Building the Kantorovich potential of six dipoles on 11 sites of a square lattice

A finite lattice model has six dipoles, at most one per site. The sites are A (4,0), B (4,1), C (0,2), D (1,2), E (2,2), F (3,2), G (4,2), H (0,3), J (2,3), K (3,3), L (3,4):

          A
          B
  C D E F G
  H   J K
        L

The dipolar pair energy 200/r³ is rounded to w = 200, 71, 25, 18, 9, 7, 6, 4, 3, 3, 2, 2 at squared distances r² = 1, 2, 4, 5, 8, 9, 10, 13, 16, 17, 20, 25. The mean occupations are ρ = A 0.7, B 0.8, C 0.7, D 0.4, E 0.2, F 0.2, G 0.5, H 0.8, J 0.6, K 0.3, L 0.8. A plan is a mixture of configurations (lists of occupied sites) with these means, and V is the least mean repulsion of any plan. No quantum state with these occupations has less.

The pair energies are
    B C   D   E   F   G   H   J   K   L
A 200 2   4   9  18  25   2   4   6   3
B     3   6  18  71 200   2   9  18   6
C       200  25   7   3 200  18   6   4
D           200  25   7  71  71  18   9
E               200  25  18 200  71  18
F                   200   6  71 200  25
G                         3  18  71  18
H                            25   7   6
J                               200  71
K                                   200

Given any potential u on the sites, call a configuration's repulsion minus its sum of u its net energy. If c is the lowest of the 462 net energies, averaging gives V ≥ c + Σ u_i ρ_i. Start from the potential of ρ less the one unit of charge nearest the site (its own first), rounded: u = A 129, B 240, C 208, D 188, E 181, F 192, G 176, H 160, J 171, K 265, L 98. The lowest is ACEGHK, with c = 473 − 129 − 208 − 181 − 176 − 160 − 265 = −646, so V ≥ −646 + 1054.2 = 408.2.

If every lowest configuration has at most k dipoles in a set S, but ρ(S) > k, raising u on S by δ gains δ(ρ(S) − k), until a fuller configuration ties. Each step scans many sets for an S with a large gain. It lists the configurations that are lowest, then one that ties with them soonest and its present net energy. A site written twice counts double, and is raised by 2δ.
1. S = ABCHJL has ρ = 4.4 but gets 3 from ACEGHK. ABCEHK has 4 there, at 587 − 129 − 240 − 208 − 181 − 160 − 265 = −596, so δ = 50. Now u = (179, 290, 258, 188, 181, 192, 176, 210, 221, 265, 148), c = −796, V ≥ 478.2.
2. S = BCDG has ρ = 2.4 but gets 2 from ABCEHK, ACEGHK. BCDGJL has 4 there, at 643 − 290 − 258 − 188 − 176 − 221 − 148 = −638, so δ = 158/2 = 79. Now u = (179, 369, 337, 267, 181, 192, 255, 210, 221, 265, 148), c = −954, V ≥ 509.8.
3. S = ABCDHL has ρ = 4.2 but gets at most 4 from ABCEHK, ACEGHK, BCDGJL, BCGHJL. ABCDJL has 5 there, at 610 − 179 − 369 − 337 − 267 − 221 − 148 = −911, so δ = 43. Now u = (222, 412, 380, 310, 181, 192, 255, 253, 221, 265, 191), c = −1126, V ≥ 518.4.
4. S = KL has ρ = 1.1 but gets 1 from ABCDJL, ABCEHK, ABDFHL, BCDGJL, BCGHJL. ABCDKL has 2 there, at 685 − 222 − 412 − 380 − 310 − 265 − 191 = −1095, so δ = 31. Now u = (222, 412, 380, 310, 181, 192, 255, 253, 221, 296, 222), c = −1157, V ≥ 521.5.
5. S = ABFGJK has ρ = 3.1 but gets 3 from ABCDJL, ABCDKL, ABCEHK, ABDFHL, ABDHKL, BCDGJL, BCGHJL. ABCFJL has 4 there, at 512 − 222 − 412 − 380 − 192 − 221 − 222 = −1137, so δ = 20. Now u = (242, 432, 380, 310, 181, 212, 275, 253, 241, 316, 222), c = −1217, V ≥ 523.5.
6. S = AG has ρ = 1.2 but gets 1 from ABCDJL, ABCDKL, ABCEHK, ABCFJL, ABDFHL, ABDHKL, BCDGJL, BCGHJL. ACDGJL has 2 there, at 457 − 242 − 380 − 310 − 275 − 241 − 222 = −1213, so δ = 4. Now u = (246, 432, 380, 310, 181, 212, 279, 253, 241, 316, 222), c = −1221, V ≥ 524.3.
7. S = AHJ has ρ = 2.1 but gets at most 2 from ABCDJL, ABCDKL, ABCEHK, ABCFJL, ABDFHL, ABDHKL, ACDGJL, BCDGJL, BCGHJL. ABCHJL has 3 there, at 555 − 246 − 432 − 380 − 253 − 241 − 222 = −1219, so δ = 2. Now u = (248, 432, 380, 310, 181, 212, 279, 255, 243, 316, 222), c = −1225, V ≥ 524.5.
8. S = DEFFGHJJKK has ρ = 4.1 but gets at most 4 from ABCDJL, ABCEHK, ABCFJL, ABCHJL, ABDFHL, ABDHKL, ACDGJL, ACGHJL, BCGHJL. ADGHJL has 5 there, at 337 − 248 − 310 − 279 − 255 − 243 − 222 = −1220, so δ = 5. Now u = (248, 432, 380, 315, 186, 222, 284, 260, 253, 326, 222), c = −1245, V ≥ 525.

The lowest configurations can now be mixed into ρ, and such a plan attains the bound:
probability | configuration | repulsion | sum of u
0.3 | BCGHJL | 586 | 1831
0.2 | ABCEHK | 587 | 1832
0.1 | ABCFJL | 512 | 1757
0.1 | ABDFHL | 454 | 1699
0.1 | ABDHKL | 558 | 1803
0.1 | ACDGJL | 457 | 1702
0.1 | ADGHJL | 337 | 1582
Hence V = 0.3·586 + 0.2·587 + 0.1·512 + 0.1·454 + 0.1·558 + 0.1·457 + 0.1·337 = 525, which is 217.81 below the mean field, Σ_{i<j} w_ij ρ_i ρ_j = 742.81. Relative to that 217.81, the gap was 54% initially, 7.0% after step 2, 1.6% after step 4, 0.32% after step 6 and 0.23% after step 7.

Other starting points would have given:
trial potential | u, rounded | lowest | V ≥ | gap
zero | 0, 0, 0, 0, 0, 0, 0, 0, 0, 0, 0 | ADGHJL | 337 | 86%
the Hartree potential Σ_{j≠i} w_ij ρ_j | 189, 280, 268, 308, 341, 352, 276, 200, 251, 405, 138 | ACEGHK | 280.2 | 112%
the Fermi–Amaldi potential, 5/6 of Σ_{j≠i} w_ij ρ_j | 158, 233, 223, 257, 284, 293, 230, 166, 209, 338, 115 | ACEGHK | 311.9 | 98%